A two-dimensional donor in a disc with a harmonic potential and a Robin wall: Temple and Lehmann bounds

In effective atomic units, H = −½∇² − 1/r + 0.00125r² acts in the 2D continuum region r < 5, with ∂ψ/∂r = −½ψ at r = 5. States go as e^(imφ). Enclose E, the lowest level with m = −2. Levels are counted within that sector.

Bounds, including intermediate ones, are rounded outwards (lower ones down, upper ones up). Gaps and percentages come from the printed numbers.

If E < ρ ≤ E₂, the second level, then (H − E)(H − ρ) ≥ 0. That gives Temple's E ≥ ⟨H⟩ − variance/(ρ − ⟨H⟩) whenever ⟨H⟩ < ρ. A polynomial with one node whose local energy Hψ/ψ is proved to exceed 0.615 shows that E₂ does too. Rounding down, take ρ = 0.61.

Put r = 5x and write the radial function as r² f(x). On 0 < x < 1,
  Hf = [−16x f″ − 80f′ − (160 − 25x³)f]/(800x).
The measure is x⁵ dx, and f needs f′(1) = −(9/2)f(1). The first three basis functions are
  f₁ = 11 − 9x,  Hf₁ = −(13/10)/x + 9/5 + (11/32)x² − (9/32)x³
  f₂ = 13x − 11x²,  Hf₂ = −(13/10)/x + 1/25 + (11/5)x + (13/32)x³ − (11/32)x⁴
  f₃ = 15x² − 13x³,  Hf₃ = −18/5 + (123/50)x + (13/5)x² + (15/32)x⁴ − (13/32)x⁵
i, j | ⟨fᵢ, fⱼ⟩ | ⟨fᵢ, Hfⱼ⟩ | ⟨Hfᵢ, Hfⱼ⟩
1, 1 | 337/168 | 5107/44800 | 119151/3584000
1, 2 | 47/28 | 1291/10080 | 7998511/149760000
2, 2 | 521/360 | 32723/201600 | 4777693/53760000
1, 3 | 517/360 | 6521/49280 | 6857701/102502400
2, 3 | 19/15 | 198043/1108800 | 7293757/63360000
3, 3 | 149/132 | 252489/1232000 | ≈0.156247372

Alone, f₁ has ⟨H⟩ = 15321/269600 ≈ 0.0568 and variance 0.01334. Subtracting 0.01334/0.5532 ≈ 0.0241 gives E ≥ 0.0327.
The 2×2 secular equation ε² − 0.709230ε + 0.0245743 ≈ 0 has roots 0.036531 and 0.67270 (rounded up), so E ≤ 0.036531. Lehmann's vector, which maximizes the Temple bound, is near
  f = 2f₁ − f₂ = 22 − 31x + 11x²,
  Hf = −(13/10)/x + 89/25 − (11/5)x + (11/16)x² − (31/32)x³ + (11/32)x⁴,
with ⟨H⟩ = 21369/555760 ≈ 0.03845 and variance 0.001502. Subtracting 0.001502/0.5716 ≈ 0.00263 gives E ≥ 0.03582.
The 3×3 secular equation ε³ − 2.43796ε² + 1.18709ε − 0.0395991 ≈ 0 has roots 0.035978, 0.61644 and 1.7856 (rounded up), so E ≤ 0.035978. Lehmann's vector is near
  f = 10f₁ − 10f₂ + 3f₃ = 110 − 220x + 155x² − 39x³,
  Hf = 34/5 − (731/50)x + (899/80)x² − (55/8)x³ + (155/32)x⁴ − (39/32)x⁵,
with ⟨H⟩ ≈ 0.036203 and variance 1.348e-4. Subtracting 1.348e-4/0.5738 ≈ 0.000235 gives E ≥ 0.035968.

More polynomials close the gap, which is given relative to Δ = E₂ − E ≈ 0.579:
functions | Ritz upper | Temple with Ritz's vector | Lehmann lower | gap/Δ | seconds
1 | 0.057 | 0.032 | 0.032 | 0.043 | 0.002
2 | 0.03654 | 0.03480 | 0.03585 | 0.0012 | 0.002
3 | 0.0359773 | 0.0359635 | 0.0359684 | 1.5e-5 | 0.003
4 | 0.0359751627 | 0.0359751566 | 0.0359751594 | 5.7e-9 | 0.004

At ρ = 0.61, raising the lower bound from 0.0359684 to 0.0359751594 closes 76% of the 3-function gap.

The sector's lowest level of H + g/r is concave in g, with slope ⟨1/r⟩. Local-energy bounds put it above 0.06675 at g = 0.1, above 0.00481 at g = −0.1 and below 0.03598 at g = 0. The two chords give 0.3077 ≤ ⟨1/r⟩ ≤ 0.3117.